Bose–Hubbard model on the strained honeycomb lattice at fixed chemical potential: moment bootstrap

Each site of the infinite strained honeycomb lattice (zigzag chains, joined by vertical bonds) holds any number of bosons, n = b†b. A site has 2 zigzag bonds and 1 vertical bond.
H = −Σ_zigzag (b_i†b_j + h.c.) − ½ Σ_vertical (b_i†b_j + h.c.) + 3 Σ n_i(n_i − 1) − (11/2) Σ n_i.
Bound e, the lowest energy per site over all particle numbers.

Bounds and proved ranges are rounded outwards (lower ends down, upper ends up). Gaps come from the rounded bounds.

For a first lower bound, dropping (b_i − b_j)†(b_i − b_j) ≥ 0 from every bond leaves 3n(n − 1) − 8n on each site. For n = 0, 1, 2, … this convex function starts 0, −8, −10, −6, 4, so e ≥ −10.

Trial states give the upper bounds −7.550 from a mean-field product with ⟨n⟩ = 1.68 and |⟨b⟩| = 1.14; −7.649 from a product of clusters of 4 sites.

The bootstrap works with the moments of a large periodic lattice's ground state, which stays a ground state when averaged over the space group, complex conjugation and the global phase. Let 1 be a neighbour of site 0 across a zigzag bond and 2 be a neighbour across a vertical bond, and average over the choices. Then
e = −(11/2)⟨n⟩ + 3⟨b†²b²⟩ − 2⟨b₀†b₁⟩ − ½⟨b₀†b₂⟩.
Minimizing this under constraints that the ground state obeys gives a lower bound. For any operators O, the matrix ⟨O†O′⟩ is positive (positivity), and ⟨[H, O]⟩ = 0 (stationarity). As no O can lower the energy, the matrix G(O, O′) = ½⟨O†[H, O′] + O′†[H, O]⟩ is positive too (stability). For example,
G(b, b) = (11/2)⟨n⟩ − 6⟨b†²b²⟩ + 2⟨b₀†b₁⟩ + ½⟨b₀†b₂⟩
G(b†, b†) = −11/2 + (13/2)⟨n⟩ + 6⟨b†²b²⟩ − 2⟨b₀†b₁⟩ − ½⟨b₀†b₂⟩
G(n, n) = 2⟨b₀†b₁⟩ + ½⟨b₀†b₂⟩
G(b², b²) = 5⟨b†²b²⟩ − 12⟨b†³b³⟩ + 4⟨b₀†²b₀b₁⟩ + ⟨b₀†²b₀b₂⟩
G(b†b², b†b²) = −½⟨b†²b²⟩ − (25/2)⟨b†³b³⟩ − 6⟨b†⁴b⁴⟩ + 4⟨b₀†²b₀b₁⟩ + ⟨b₀†²b₀b₂⟩ + 2⟨b₀†³b₀²b₁⟩ + ½⟨b₀†³b₀²b₂⟩
G(b†², b†²) = −10 + 52⟨n⟩ + 67⟨b†²b²⟩ + 12⟨b†³b³⟩ − 8⟨b₀†b₁⟩ − 2⟨b₀†b₂⟩ − 4⟨b₀†²b₀b₁⟩ − ⟨b₀†²b₀b₂⟩
G(b, b†b²) = −½⟨b†²b²⟩ − 6⟨b†³b³⟩ + 2⟨b₀†²b₀b₁⟩ + ½⟨b₀†²b₀b₂⟩

The first rung is positivity for the operators 1, b₀², b₀³, and b, b† and n on site 0 and its 3 neighbours. Later rungs add stationarity and stability, which grow with the moments in use, and these groups of operators with their adjoints (not counting any that the first rung has):
hops (6 operators): b_i†b_j, n_j on bonds at site 0
far (30 operators): b within three steps
two-step (18 operators): b_i†b_k for two-step paths that contain site 0
cubics (32 operators): b_i, n_i b_i, n_i b_j, b_i†b_j² on the hops' bonds
pairs (13 operators): b_i², b_i b_j there
quartics (19 operators): b_i†²b_i², b_i†²b_i b_j, n_i n_j there
integers: ⟨O†(n₀ − m)(n₀ − m − 1)O′⟩ is positive, for m = 0…3 and O of degree 2 or less
Each dual certificate is checked in interval arithmetic. Its residual is controlled by a priori bounds ⟨b†ᵏbᵏ⟩ ≤ 2.4, 3.2, 3.1, 2.2, … for k = 1, 2, …, which follow from G(bᵏ, bᵏ) ≥ 0.

Each row keeps the earlier constraints. Where there was a choice, the first column shows the gap that each candidate would leave, and the best was taken. Gaps to −7.649 are relative to the size of the best trial state's hopping energy, which is 3.31.
gap if added | added | moments | largest matrix | e ≥ | gap | seconds (other candidates excluded)
– | first rung | 11 | 5 | −10.084 | 74% | 0.02
– | stationarity and stability | 21 | 5 | −10.084 | 74% | 0.02
hops 18%, far 74%, two-step 45%, cubics 26%, pairs 74%, quartics 54%, integers 71% | hops | 80 | 11 | −8.254 | 18% | 0.04
far 18%, two-step 14%, cubics 13%, pairs 15%, quartics 12%, integers 18% | quartics | 179 | 30 | −8.036 | 12% | 0.1
far 12%, two-step 8.9%, cubics 11%, pairs 12%, integers 11% | two-step | 269 | 48 | −7.944 | 8.9% | 0.2
far 8.7%, cubics 8.1%, pairs 8.9%, integers 8.5% | cubics | 471 | 48 | −7.918 | 8.1% | 0.5
far 6.3%, pairs 8.1%, integers 7.6% | far | 873 | 48 | −7.856 | 6.3% | 2
pairs 6.3%, integers 6.0% | integers | 881 | 48 | −7.846 | 6.0% | 2
– | pairs | 881 | 48 | −7.846 | 6.0% | 2
The last rung has 125 stationarity equations. Its gap is 12% without stability, 9.0% without quartics, 8.3% without cubics, 8.2% without hops, 7.6% without far, 7.4% without two-step, 6.3% without integers, 6.3% without stationarity and still 6.0% without pairs.

Some optimal moments of the first and last rungs follow. They are uncertified, and quantities at an optimum use their unrounded values. Extremizing a moment on the last rung, with the energy held below the best trial state's, proves a range for it. A dash marks a first-rung moment that isn't in e.
moment | first rung | last rung | proved range
⟨n⟩ | 1.83 | 1.69 | 1.54 to 1.84
⟨b†²b²⟩ | 1.53 | 1.62 | 1.24 to 1.98
⟨b₀†b₁⟩ | 1.83 | 1.37 | 1.15 to 1.49
⟨b₀†b₂⟩ | 1.83 | 1.29 | 0.71 to 1.46
⟨n₀n₁⟩ | – | 2.75 | 2.23 to 3.24
⟨b†³b³⟩ | – | 0.61 | 0.32 to 0.89
At the last optimum, G(b, b†b²)² ≤ G(b, b) G(b†b², b†b²) reads 0.110² ≤ 2.99 × 1.96. The density is strictly between 1 and 2, which excludes a Mott insulator of integer filling. In all, −7.846 ≤ e ≤ −7.649. Fitted to the last rung's moments, the operator A ≈ b₀ + 0.91n₀b₀ − 0.85 Σ_zigzag b_j − 0.4 Σ_vertical b_j + 0.2n₀ Σ_zigzag b_j + 0.097n₀ Σ_vertical b_j − 0.26 Σ_zigzag n_j b_j − 0.14 Σ_vertical n_j b_j has ⟨A†A⟩ = 0.029 before rounding, against 1.7 for its first term alone, so its square is a nearly tight constraint.

With stationarity, stability, hops, quartics and two-step added, at other chemical potentials:
coefficient of Σ n | e ≥ | trial state's e | ⟨n⟩
−5/2 | −3.63 | −3.40 | 0.87 to 1.37
−4 | −5.59 | −5.32 | 1.14 to 1.63
−7 | −10.69 | −10.37 | 1.66 to 2.15
−17/2 | −13.82 | −13.47 | 1.92 to 2.40